A local average in the lattice gas with at most two particles to a bond on the trellis lattice

The infinite trellis lattice has sites A and B in each cell (x,y). The bonds are A–A(1,0), A–B, A–B(−1,0), A–B(0,−1), B–B(1,0) and their translates, where a bare letter means cell 0. Each site holds n = 0 to 2 particles, and cᵢⱼ is 1 if nᵢ + nⱼ > 2 and otherwise 0. The Boltzmann weight has a factor (1 − cᵢⱼ) for each bond and (3/2)^nᵢ for each site. Bound ⟨nᵢ⟩ on site B, averaged over the lattice's symmetries, in any periodic Gibbs state.

Bounds are rounded outwards (lower ones down, upper ones up), and the gaps between them come from the printed numbers.

Averaging over lattice symmetries keeps a state Gibbs. In a Gibbs state any finite set of free sites has Boltzmann probabilities given its boundary (the Dobrushin–Lanford–Ruelle equations), but the boundary's distribution is unknown. So any quantity's average lies between its least and greatest conditional mean, and terms that average to zero by symmetry may be added to it first. The tables give these conditional means, with one boundary state for each distinct row of means, and in each ⟨X⟩ is the wanted average. Boundary states that break an exclusion, or leave the free sites no allowed state, cannot occur and are left out.

Let site 0 = A be free, with the boundary 1 = A(1,0), 2 = A(−1,0), 3 = B, 4 = B(−1,0), 5 = B(0,−1). Take X = n₀, Y = n₀², V = (n₁² + n₂² + n₃² + n₄² + n₅²)/5 and W = (n₁ + n₂ + n₃ + n₄ + n₅)/5. By symmetry ⟨Y⟩ = ⟨V⟩ and ⟨X⟩ = ⟨W⟩.
boundary | odds 0:1:2 | X | Y | V | W | X − (15/16)(Y − V) + (15/16)(X − W) | X − (3/8)(Y − V) + (4/21)(X − W)
00000 | 4:6:9 | 24/19 | 42/19 | 0 | 0 | 3/8 | 359/532
00001 | 2:3:0 | 3/5 | 3/5 | 1/5 | 1/5 | 0.600 | 0.526
00002 | 1:0:0 | 0 | 0 | 4/5 | 2/5 | 3/8 | 0.224
00011 | 2:3:0 | 3/5 | 3/5 | 2/5 | 2/5 | 0.600 | 0.563
00012 | 1:0:0 | 0 | 0 | 1 | 3/5 | 3/8 | 0.261
00022 | 1:0:0 | 0 | 0 | 8/5 | 4/5 | 0.750 | 0.448
00111 | 2:3:0 | 3/5 | 3/5 | 3/5 | 3/5 | 0.600 | 0.600
00112 | 1:0:0 | 0 | 0 | 6/5 | 4/5 | 3/8 | 0.298
01111 | 2:3:0 | 3/5 | 3/5 | 4/5 | 4/5 | 0.600 | 0.637
01112 | 1:0:0 | 0 | 0 | 7/5 | 1 | 3/8 | 0.335
01202 | 1:0:0 | 0 | 0 | 9/5 | 1 | 0.750 | 0.485
02202 | 1:0:0 | 0 | 0 | 12/5 | 6/5 | 1.125 | 0.671
11111 | 2:3:0 | 3/5 | 3/5 | 1 | 1 | 0.600 | 0.674
11112 | 1:0:0 | 0 | 0 | 8/5 | 6/5 | 3/8 | 0.371
12102 | 1:0:0 | 0 | 0 | 2 | 6/5 | 0.750 | 0.521
X − (15/16)(Y − V) + (15/16)(X − W) is least at 00000, 00002 and four other rows, so ⟨X⟩ ≥ 3/8. X − (3/8)(Y − V) + (4/21)(X − W) is greatest at 00000, so ⟨X⟩ ≤ 359/532.

Using every such identity gives a linear program for the boundary states' probabilities. Each row below adds one set of free sites, which replaces any that it contains. Gaps are relative to |⟨nᵢ⟩|, which is 0.584 at the last row's midpoint.
region added | unknowns | ⟨nᵢ⟩ ≥ | ⟨nᵢ⟩ ≤ | gap | time
each single site | 54 | 0.375 | 0.621 | 42% | 0.01 s
B(−1,0), A | 171 | 0.513 | 0.601 | 15% | 0.02 s
A, A(1,0) | 395 | 0.577 | 0.589 | 2.1% | 0.1 s
B(0,−1), A | 574 | 0.5812 | 0.5865 | 0.91% | 0.3 s
A, B, A(1,0) | 521 | 0.5819 | 0.5861 | 0.72% | 0.2 s
B(−1,0), A, B, A(1,0) | 845 | 0.5823 | 0.5854 | 0.53% | 0.9 s

In row 3, the range is [0.000, 0.768] from one region and its own symmetries alone, [0.428, 0.601] with identities between single sites and [0.522, 0.601] with those between pairs. The largest shifts, in total variation, that each neighbour alone can cause in a site's distribution sum to as much as 5×15/19 ≈ 3.95, so Dobrushin's criterion does not apply. With the weight (3/2)^(nᵢ) changed to w^(nᵢ), row 3 gives [0.512, 0.523] at w = 8/7, [0.534, 0.544] at w = 5/4, [0.646, 0.658] at w = 2 and [0.734, 0.746] at w = 3.